Casimir bounds for V₆ as a singly bridged pair of triangles

Sites 1, 2, 3, 6 are V³⁺ (s = 1); sites 4, 5 are V⁴⁺ (s = 1/2). H = Σ J Sᵢ·Sⱼ over 7 bonds (model values, cm⁻¹):
J = 60 on 4–5, 4–6, 5–6
J = 40 on 3–4
J = 30 on 1–2, 1–3, 2–3
Bound E₀, the lowest of its 324 energies, by splitting H into solvable pieces.

Bounds are rounded outwards (lower ones down, upper ones up). Gaps, the slack and its shares come from the printed numbers.

If H is a sum of pieces, E₀ is at least the sum of their lowest eigenvalues. S(A) sums the spins on the sites A, so S(A)² = Σ s(s+1) + 2Σ Sᵢ·Sⱼ. Two such spins of sizes a and b, coupled to c (written a ⊗ b → c), have S(A)·S(B) = [c(c+1) − a(a+1) − b(b+1)]/2. Images are under (1 2).

Minimizing each bond, E₀ ≥ −3×30×1×(1 + 1) − 40×(1/2)×(1 + 1) − 60×(1/2)×(1/2 + 1) − 2×60×(1/2)×(1 + 1) = −385. That would need S₃·S(1,2,4) = −2×2 − 1 = −5, below its minimum −3.5.

A star is a site with some of its neighbours. A linear program shares the couplings among stars:
  15 S₃·S(1,2,4) ≥ −15×1×(5/2 + 1) = −52.5
  15 S₁·S(2,3) ≥ −15×1×(2 + 1) = −45; likewise S₂·S(1,3)
  25 S₄·S(3,6) ≥ −25×(1/2)×(2 + 1) = −37.5
  60 S₅·S(4,6) ≥ −60×(1/2)×(3/2 + 1) = −75
  35 S₄·S₆ ≥ −35×(1/2)×(1 + 1) = −35
Pairs in several pieces get their full J: 2×15 = 30 on 1–2, 1–3; 25 + 15 = 40 on 3–4; 35 + 25 = 60 on 4–6 (and pairs equivalent by symmetry). So E₀ ≥ −52.5 − 2×45 − 37.5 − 75 − 35 = −290. No weights do better: ⟨Sᵢ·Sⱼ⟩ = −1.5 on 1–2, 1–3, 2–3; −0.5 on 3–4; −0.25 on 4–5; −1 on 4–6, 5–6 obeys all such inequalities at this energy. But it makes S(1,2,3)² = 6 + 2×(−3×1.5) = −3, below its minimum 0.

Adding triangles:
  15 S(1,2,3)² ≥ 0
  30 S(4,5,6)² ≥ 0
  40 S₃·S₄ ≥ −40×(1/2)×(1 + 1) = −40
Subtract the squares' s(s+1) terms, 75×2 + 60×0.75 = 195. So E₀ ≥ −40 − 195 = −235.

S(A)², S(B)² and S(A)·S(B) commute, so mixed pieces are solvable too, bonded or not:
  15 S(1,2,3)² ≥ 0
  40 S₄·S(3,6) ≥ −40×(1/2)×(2 + 1) = −60
  60 S₅·S(4,6) + 10 S(4,6)² is least at 1/2 ⊗ 3/2 → 1: 60×(−1.25) + 10×3.75 = −37.5
Pairs in several pieces get their full J: 40 + 20 = 60 on 4–6. Subtract the squares' s(s+1) terms, 55×2 + 10×0.75 = 117.5. So E₀ ≥ −60 − 37.5 − 117.5 = −215.

Any state's mean energy bounds E₀ from above. A collinear state with 2, 4, 5 down frustrates 1–3, 4–5 and gives −4×30 − 20 + 15 + 30 = −95. In a coupled state Sᵢ acts as gᵢS(A) (projection theorem), with g = 1 at first. Joining A to B adds the energy K times the product S(A)·S(B), where K = Σ J gᵢgⱼ over the bonds between them:
  S₁ with S₂, 1 ⊗ 1 → 1: product (2 − 2 − 2)/2 = −1, K = 30, energy −30; g scales by 1/2 and 1/2.
  S₅ with S₆, 1/2 ⊗ 1 → 1/2: product (0.75 − 0.75 − 2)/2 = −1, K = 60, energy −60; g scales by (0.75 − 1)/0.75 = −1/3 and 4/3.
  S(1,2) with S₄, 1 ⊗ 1/2 → 3/2: product (3.75 − 2 − 0.75)/2 = 0.5, K = 0, energy 0; g scales by (2 + 0.5)/3.75 = 2/3 and 1/3.
  S(1,2,4) with S₃, 3/2 ⊗ 1 → 1/2: product (0.75 − 3.75 − 2)/2 = −2.5, K = 2×30×(1/3) + 40×(1/3) = 100/3, energy −250/3; g scales by (3.75 − 2.5)/0.75 = 5/3 and −2/3.
  S(1,2,3,4) with S(5,6), 1/2 ⊗ 1/2 → 0: product (0 − 0.75 − 0.75)/2 = −0.75, K = 60×(−1/3)×(5/9) + 60×(5/9)×(4/3) = 100/3, energy −25.
So E₀ ≤ −30 − 60 − 250/3 − 25 = −595/3, with S = 0.

method | certified E₀ | relative gap to −204.9999
7 bonds | ≥ −385.00 | 88%
+ 12 stars | ≥ −290.00 | 41%
+ 2 triangles | ≥ −235.00 | 15%
3 pieces as above | ≥ −215.00 | 4.9%
SDP, ⟨O†O⟩ ≥ 0 for O linear in the spins (11 moments, <0.1 s) | ≥ −243.99 | 19%
SDP, O quadratic (66 moments, <0.1 s) | ≥ −205.0001 | <0.001%
collinear | ≤ −95.00 | 54%
coupled | ≤ −198.33 | 3.3%
diagonalization (blocks ≤ 21, <0.1 s) | −205.0001 to −204.9999 | 0

Uncertified ⟨Sᵢ·Sⱼ⟩, averaged over images, in the ground state (coupled state in brackets): −1.000 (−1.000) on 1–2, −0.944 (−0.833) on 1–3, −0.500 (−0.833) on 3–4, 0.213 (0.139) on 4–5, −0.852 (−0.556) on 4–6, −1.000 (−1.000) on 5–6. The last split's slack, −204.9999 + 215 = 10.0001, divides among its pieces by how far their means in that state (from unrounded correlations) exceed their minima:
piece | mean | minimum | share with images
40 S₄·S(3,6) | −54.07 | −60 | 59%
15 S(1,2,3)² | 3.33 | 0 | 33%
60 S₅·S(4,6) + 10 S(4,6)² | −36.76 | −37.5 | 7%
Rounding makes the shares total 99%.

Diagonalization finds S = 0 for the ground state. It puts other total spins, led by 1, above −181.42, so at least 23.5799 cm⁻¹ higher.